Entropy of the monomer–dimer model on the square lattice

Each edge of the infinite square lattice is empty (0) or carries a bond (1). A vertex has Boltzmann weight 1 with no bond or one bond; and is otherwise forbidden. Bound κ = lim Z^(1/N), where Z sums these weights on a rectangle of N vertices, with the outgoing edges free. The entropy per vertex is ln κ.

Bounds are rounded outwards (lower ones down, upper ones up), and the gaps between them come from the printed numbers.

Let λₙ and μₙ be the growth factors of Z per row on an open strip and on a cylinder, with rows of n vertices. Building Z column by column instead uses a matrix S that is symmetric, because the weights are mirror symmetric. Rayleigh's principle for S, with half of a strip as trial vector, gives κ^(n−m) ≥ λₙ/λₘ for even m < n, and tr Sⁿ gives κⁿ ≤ μₙ for even n (Calkin–Wilf).

Each growth factor is the top eigenvalue of a transfer matrix T, in which a row stands for the n edges that lead to the next. Rows equivalent under spatial symmetry form one class. Entry (i, j) sums the weights of all rows of class j that can follow one of class i. Rows that are forbidden, or that nothing can follow, are left out.

With no vertices a row is one free edge, so λ₀ = 2.
Strip of 1, on 0, 1: T = [3 1; 1 0], so λ₁ = (3 + √13)/2 ≈ 3.3028.
Strip of 2, on 00, 01, 11: T = [5 4 1; 2 1 0; 1 0 0] has the characteristic factor x³ − 6x² − 4x + 1, so λ₂ ≈ 6.5844.
Cylinder of 2, joined both ways round, on 00, 01, 11: T = [3 2 1; 1 1 0; 1 0 0] has the characteristic factor x³ − 4x² + 1, so μ₂ ≈ 3.9354.
Strip of 3, on 000, 001, 010, 011, 101, 111: T = [8 6 4 4 1 1; 3 1 2 1 0 0; 4 4 0 0 1 0; 2 1 0 0 0 0; 1 0 1 0 0 0; 1 0 0 0 0 0] maps (267, 92, 115, 49, 30, 21) to (3395, 1172, 1466, 626, 382, 267), so 267/21 ≤ λ₃ ≤ 626/49. Numerically, λ₃ ≈ 12.726.
Cylinder of 3, on 000, 001, 011, 111: T = [4 6 3 1; 2 2 1 0; 1 1 0 0; 1 0 0 0] has the characteristic factor x⁴ − 6x³ − 9x² + 1, so μ₃ ≈ 7.2404.
Strip of 4, on 0000, 0001, 0010, 0011, 0101, 0110, 0111, 1001, 1011, 1111: T = [13 10 12 6 4 4 4 2 2 1; 5 2 5 1 1 2 1 0 0 0; 6 5 4 2 2 0 0 1 1 0; 3 1 2 1 0 0 0 0 0 0; 2 1 2 0 1 0 0 0 0 0; 4 4 0 0 0 0 0 1 0 0; 2 1 0 0 0 0 0 0 0 0; 2 0 2 0 0 1 0 0 0 0; 1 0 1 0 0 0 0 0 0 0; 1 0 0 0 0 0 0 0 0 0] maps (245, 85, 101, 43, 33, 55, 23, 30, 14, 10) to (6047, 2109, 2495, 1065, 810, 1350, 575, 747, 346, 245), so 245/10 ≤ λ₄ ≤ 575/23. Numerically, λ₄ ≈ 24.705.
Cylinder of 4, on 0000, 0001, 0011, 0101, 0111, 1111: T = [7 12 8 2 4 1; 3 5 2 1 1 0; 2 2 1 0 0 0; 1 2 0 1 0 0; 1 1 0 0 0 0; 1 0 0 0 0 0] maps (213, 85, 45, 29, 21, 15) to (3028, 1204, 641, 412, 298, 213), so 1204/85 ≤ μ₄ ≤ 641/45. Numerically, μ₄ ≈ 14.201.
Cylinder of 6, on 000000, 000001, 000011, 000101, 000111, 001001, 001011, 001111, 010101, 010111, 011011, 011111, 111111: T = [18 48 30 18 18 12 24 12 2 6 3 6 1; 8 20 10 8 5 4 8 2 1 2 1 1 0; 5 10 5 2 2 2 2 1 0 0 0 0 0; 3 8 2 5 1 1 2 0 1 1 0 0 0; 3 5 2 1 1 0 0 0 0 0 0 0 0; 4 8 4 2 0 2 4 0 0 0 1 0 0; 2 4 1 1 0 1 1 0 0 0 0 0 0; 2 2 1 0 0 0 0 0 0 0 0 0 0; 1 3 0 3 0 0 0 0 1 0 0 0 0; 1 2 0 1 0 0 0 0 0 0 0 0 0; 1 2 0 0 0 1 0 0 0 0 0 0 0; 1 1 0 0 0 0 0 0 0 0 0 0 0; 1 0 0 0 0 0 0 0 0 0 0 0 0] maps (268, 108, 56, 40, 29, 45, 21, 15, 14, 10, 10, 7, 5) to (14319, 5758, 2985, 2120, 1525, 2424, 1130, 808, 726, 524, 529, 376, 268), so 726/14 ≤ μ₆ ≤ 808/15. Numerically, μ₆ ≈ 53.352.

Each eigenvalue lies between a Rayleigh quotient and the largest ratio (Tv)ᵢ/vᵢ of a positive vector (Collatz–Wielandt), and what follows uses those enclosures unrounded, or the exact values. The table skips some odd n, takes the best m, and gives the least gap so far in ln κ over the entropy, Δ ≈ 0.663 per vertex.
n | m | κ ≥ | κ ≤ | gap/Δ | time
1 | 0 | 1.6513 | – | – | <0.01 s
2 | 0 | 1.8144 | 1.9838 | 13% | <0.01 s
3 | 2 | 1.9327 | – | 3.9% | <0.01 s
4 | 2 | 1.9370 | 1.9413 | 0.33% | <0.01 s
5 | 4 | 1.9400 | – | 0.10% | <0.01 s
6 | 4 | 1.94014 | 1.94026 | 0.0093% | <0.01 s
8 | 6 | 1.9402139 | 1.9402172 | 0.00026% | <0.01 s
10 | 8 | 1.94021532 | 1.94021546 | 1.1×10⁻⁵% | <0.01 s
12 | 10 | 1.9402153508 | 1.9402153572 | 5.0×10⁻⁷% | 0.03 s

Parity matters here: λ₂/λ₁ = 1.994 exceeds κ and μ₃^(1/3) = 1.9346 is below κ. The trial vector may also weight the states 0, 1 along each side of the strip: (2, 1) lifts √(λ₂/λ₀) from 1.8144 to 1.9359, and (2, 1) lifts √(λ₄/λ₂) from 1.937012 to 1.940159.

Altogether 0.6627989724 ≤ ln κ ≤ 0.6627989758. With activities exp(∓0.0002/2) for state 1, μ₁₂ gives κ ≤ 1.9401534541 and κ ≤ 1.9402772638. By convexity, with κ ≥ 1.9402153508, its share ρ of the edges obeys 0.159512 ≤ ρ ≤ 0.159550.